Ground state of 6 logarithmic charges on the interval (−2, 3) beside 3 fixed charges

6 classical unit charges move on the interval (−2, 3), with the pair energy −ln|x − x′|. Each also has the energy U(x) = −2 ln|x + 2| − (1/2) ln|x| − (3/2) ln|x − 3|, from a charge 2 fixed at −2, a charge 1/2 fixed at 0 and a charge 3/2 fixed at 3. Find the lowest energy E₀, and how many charges lie on each side of 0.

Bounds, including the cost of any other n, are rounded outwards (lower ones down, upper ones up). Gaps come from the printed bounds.

With the order fixed, and the number n of charges left of 0, every term is convex, so the energy lies above its tangent plane and a stationary point is that sector's minimum. Following Stieltjes, let y = Π(x − x_i). The force on x_i from the other mobile charges is y″/(2y′), and must equal U′ = −2/(x + 2) − (1/2)/x − (3/2)/(x − 3). So (x³ − x² − 6x)y″ + (8x² − 7x − 6)y′ vanishes at all 6 zeros of y, and is a multiple of y. The leading power fixes the factor as 78x + λ, with λ still free.

Moving 78xy to the left leaves a tridiagonal eigenvalue problem for λ:
1 ↦ −78x
x ↦ −70x² − 7x − 6
x² ↦ −60x³ − 16x² − 24x
x³ ↦ −48x⁴ − 27x³ − 54x²
x⁴ ↦ −34x⁵ − 40x⁴ − 96x³
x⁵ ↦ −18x⁶ − 55x⁵ − 150x⁴
x⁶ ↦ −72x⁶ − 216x⁵
The leading minors of λ minus this matrix, by the three-term recursion, are
λ
λ² + 7λ − 468
λ³ + 23λ² − 2036λ − 7488
λ⁴ + 50λ³ − 4655λ² − 85140λ + 1314144
λ⁵ + 90λ⁴ − 7263λ³ − 377324λ² + 7290432λ + 87070464
λ⁶ + 145λ⁵ − 7413λ⁴ − 1031789λ³ + 10278112λ² + 922258224λ − 1913258880
λ⁷ + 217λ⁶ − 861λ⁵ − 1915445λ⁴ − 35772152λ³ + 3129318000λ² + 36144133632λ − 476284603392

The last has 7 real roots. Each gives a y with a different n, as isolating its zeros in interval arithmetic shows, so every sector is covered. Σx and E use the unrounded zeros.
λ | Σx | zeros | n | E, at least
−161.835 | −4.991 | −1.718, −1.379, −0.986, −0.593, −0.262, −0.052 | 6 | −3.8856
−105.149 | −1.842 | −1.663, −1.262, −0.806, −0.378, −0.079, 2.347 | 5 | −13.3166
−57.256 | 0.819 | −1.595, −1.115, −0.583, −0.137, 1.729, 2.52 | 4 | −19.0791
−19.359 | 2.925 | −1.515, −0.937, −0.304, 1.119, 1.963, 2.599 | 3 | −21.8747
8.172 | 4.454 | −1.431, −0.73, 0.547, 1.349, 2.077, 2.642 | 2 | −22.429610
38.818 | 6.157 | −1.28, 0.219, 0.833, 1.531, 2.175, 2.679 | 1 | −21.0309
79.609 | 8.423 | 0.111, 0.518, 1.092, 1.709, 2.275, 2.718 | 0 | −16.9991
Each sector attains its E, so −22.429610 ≤ E₀ ≤ −22.429609, with n = 2. Any other n costs at least 0.55 more. For n = 2, y ≈ x⁶ − 4.454x⁵ + 1.922x⁴ + 11.99x³ − 10.10x² − 5.760x + 4.229.

Cluster bounds, for comparison. Averaging over all subsets of m charges, E is 30/(m(m − 1)) times the mean energy of a subset in the weaker field tU, with t = (m − 1)/5. The same equation gives a subset's minimum. The last column is the gap per pair, relative to the unit coupling.
m | t | best positions | minimum | factor | lower bound | gap
2 | 1/5 | −1.12, 2.3 | −2.17433 | 15 | −32.615 | 68%
3 | 2/5 | −1.226, 0.949, 2.49 | −5.48830 | 5 | −27.442 | 33%
4 | 3/5 | −1.263, 0.476, 1.638, 2.585 | −9.81173 | 5/2 | −24.530 | 14%
5 | 4/5 | −1.424, −0.613, 0.855, 1.841, 2.595 | −15.64829 | 3/2 | −23.473 | 7.0%